Electrons at fillings 1/6, 1/3 and 3/7 of graphene's N = 1 Landau level, with Yukawa repulsion

Spin-polarized electrons on the infinite plane are confined to graphene's N = 1 Landau level, with ν particles per flux quantum. Lengths are in magnetic lengths ℓ, and energies in e²/ℓ. The pair potential is v(r) = exp(−0.6r)/r, with transform v̂(k) = 2π/√(k² + 0.36). The level's form factor is F = 1 − (1/4)x, with x = k². We bound ε, the least interaction energy per particle less the uniform mean field, in this projected model.

Bounds are rounded outwards: lower ones and their terms down, and upper ones (the trial states' energies) up. Gaps and percentages come from the printed numbers.

The guiding centres Rⱼ have a structure factor s = ⟨|Σⱼ exp(ik·Rⱼ)|²⟩/N ≥ 0, averaged over angles and without the mean density's peak. Write x = k² and [f] = ∫s f exp(−x/2) dx. A particle has on average aₘ = 2ν − 2(−1)ᵐ + [Lₘ] ≥ 0 partners of relative angular momentum m, with Laguerre's Lₘ(x). The statistics make aₘ = 0 for even m. With U = (1 − (1/4)x)² v̂/(4π), ε = ε₀ + [U]/2, where ε₀ = −½∫U exp(−x/2) dx = −0.24131, rounded down. Since s ≥ 0, any W ≤ U has [W] ≤ [U]. A certificate is a W whose moment the constraints bound from below. Interval arithmetic proves each inequality for all x > 0.

Those are the pair constraints. For three-fermion operators O, ⟨O†O + OO†⟩ ≥ 0 gives matrix conditions on the same unknowns. T2 is for a pair with odd m and a hole with angular momentum j about it, up to some m + j. Its diagonal is aₘ/4 + [ψ] ≥ 1, where ψ = 2(i!/(i + l)!) xˡ Lᵢ⁽ˡ⁾(x)² exp(−x/2), i = min(m, j) and l = |m − j|. T1 is for three particles, up to some total angular momentum, and starts with 3a₁ + a₃ ≥ 16 − 16/(3ν).

ν = 1/6. Use T2 for m = 3 and j = 5, with ψ = (1/10)x²(10 − 10x + (5/2)x² − (1/6)x³)² exp(−x/2).
W = 0.2595L₀ + 0.1245L₁ + 0.0534L₂ + 0.011325L₃ + 0.0041ψ = 0.448725 − 0.265275x + 0.087375x²/2 − 0.011325x³/6 + 0.0041ψ ≤ U

x | 0.5 | 1 | 1.6 | 4 | 7.3 | 10 | 14.2
U | 0.4128 | 0.2412 | 0.1286 | 0 | 0.1230 | 0.3495 | 0.8521
W | 0.3293 | 0.2266 | 0.1284 | −0.0338 | 0.1225 | 0.2895 | 0.8402

So [W] = 0.35825 − 0.89745ν + 0.1245a₁ + 0.0103a₃ + 0.0041(a₃/4 + [ψ] − 1), and ε ≥ −0.24131 + 0.10433 = −0.13698.

ν = 1/3. Use T2 for m = 1 and j = 2, with ψ = x(2 − x)² exp(−x/2). The optimum with pair constraints alone violates it, with a₁/4 + [ψ] = 0.851.
W = 0.2118L₀ + 0.0957L₁ + 0.0346L₂ + 0.0031L₃ + 0.0148ψ = 0.3452 − 0.1742x + 0.0439x²/2 − 0.0031x³/6 + 0.0148ψ ≤ U

x | 0.5 | 1 | 2.4 | 4 | 5.7 | 12.5
U | 0.4128 | 0.2412 | 0.0482 | 0 | 0.0367 | 0.6296
W | 0.2765 | 0.2014 | 0.0481 | −0.0014 | 0.0365 | 0.6276

So [W] = 0.31 − 0.6904ν + 0.092a₁ + 0.0031a₃ + 0.0148(a₁/4 + [ψ] − 1), and ε ≥ −0.24131 + 0.03993 = −0.20138.

ν = 3/7.
W = 0.20714L₀ + 0.08907L₁ + 0.0399L₂ + 0.00794L₃ − 0.00001L₄ = 0.34404 − 0.19265x + 0.06366x²/2 − 0.0079x³/6 − 0.00001x⁴/24 ≤ U

x | 0.5 | 1 | 2 | 2.9 | 4 | 6.4 | 10 | 15
U | 0.4128 | 0.2412 | 0.0814 | 0.0209 | 0 | 0.0692 | 0.3495 | 0.9648
W | 0.2555 | 0.1819 | 0.0755 | 0.0209 | −0.0017 | 0.0690 | 0.2797 | 0.1512

So [W] ≥ 0.03337 + 0.06525a₁ + 0.00794(3a₁ + a₃ − 32/9), and ε ≥ −0.24131 + 0.01668 = −0.22463.

Upper bounds come from Hartree–Fock states. Uniform occupation gives νε₀, and each density wave adds its direct energy less its exchange. Laughlin's 1/p state has aₘ = 0 for m < p, so its energy is at most the largest that the constraints then allow. Each crystal starts as named and is iterated towards self-consistency, which changes its pattern where marked.

State | ν = 1/6 | ν = 1/3 | ν = 3/7
uniform occupation | −0.0402 | −0.0804 | −0.1034
stripes | −0.1008 (period 4.8) | −0.1523 (period 4.1) | −0.1699 (period 4)
triangular Wigner crystal | −0.1196 | −0.1715 | −0.1815
triangular crystal of 2-particle bubbles | −0.1116 (relaxed to a honeycomb) | −0.1323 | −0.1625
Laughlin fluid | −0.0857 (1/5 with quasiholes) | −0.1569 (1/3) | –
triangular crystal of 3-particle bubbles | – | −0.0932 | −0.1382
domains of Laughlin's 1/3 and 2/3 | – | – | −0.1316

Optimized lower bounds follow, first from the pair constraints up to a given m, and last with one group of them left out.

Constraints | ν = 1/6 | ν = 1/3 | ν = 3/7 | Time
s ≥ 0 alone | −0.2414 | −0.2414 | −0.2414 | –
m ≤ 1 | −0.2012 | −0.2300 | −0.2391 | 0.03 s
m ≤ 3 | −0.1371 | −0.2036 | −0.2307 | 0.03 s
m ≤ 5 | −0.1273 | −0.2036 | −0.2272 | 0.04 s
m ≤ 7 | −0.1250 | −0.2036 | −0.2272 | 0.06 s
m ≤ 11 | −0.1247 | −0.2023 | −0.2264 | 0.07 s
m ≤ 15 | −0.1246 | −0.2018 | −0.2264 | 0.1 s
m ≤ 19 | −0.1246 | −0.2017 | −0.2264 | 0.1 s
pairs and T1 to 15 | −0.1246 | −0.2017 | −0.2229 | 0.2 s
pairs and T2 to 4 | −0.1246 | −0.2002 | −0.2260 | 0.09 s
pairs and T2 to 10 | −0.1245 | −0.1943 | −0.2116 | 0.2 s
pairs and T1 to 15 and T2 to 16 | −0.1244 | −0.1934 | −0.2105 | 1 s
m ≤ 19 without the statistics' zeros | −0.1246 | −0.2032 | −0.2291 | –
m ≤ 19 without aₘ ≥ 0 | −0.2342 | −0.2356 | −0.2364 | –

With gaps relative to the best trial state's gain over uniform occupation:
At ν = 1/6, −0.1244 ≤ ε ≤ −0.1196 (6.0%); T1 and T2 close 4.0% of the gap that pairs leave.
At ν = 1/3, −0.1934 ≤ ε ≤ −0.1715 (24%); T1 and T2 close 27% of the gap that pairs leave.
At ν = 3/7, −0.2105 ≤ ε ≤ −0.1815 (37%); T1 and T2 close 35% of the gap that pairs leave.

The first amplitudes at the relaxations' optima are uncertified, and 0 means under 0.0005.

m | 1 | 3 | 5 | 7
pseudopotential Vₘ | 0.190 | 0.0536 | 0.0219 | 0.0112
ν = 1/6: aₘ with pair constraints | 0 | 0 | 0 | 0
with T1 and T2 | 0 | 0 | 0 | 0
in the best trial state | 0.002 | 0.05 | 0.29 | 0.81
ν = 1/3: aₘ with pair constraints | 0 | 0.38 | 4.96 | 0.89
with T1 and T2 | 0 | 1.44 | 2.45 | 1.40
in the best trial state | 0.28 | 1.40 | 2.08 | 1.52
ν = 3/7: aₘ with pair constraints | 0 | 2.89 | 3.65 | 0
with T1 and T2 | 0.25 | 3.03 | 1.86 | 0.91
in the best trial state | 0.74 | 2.22 | 2.07 | 1.27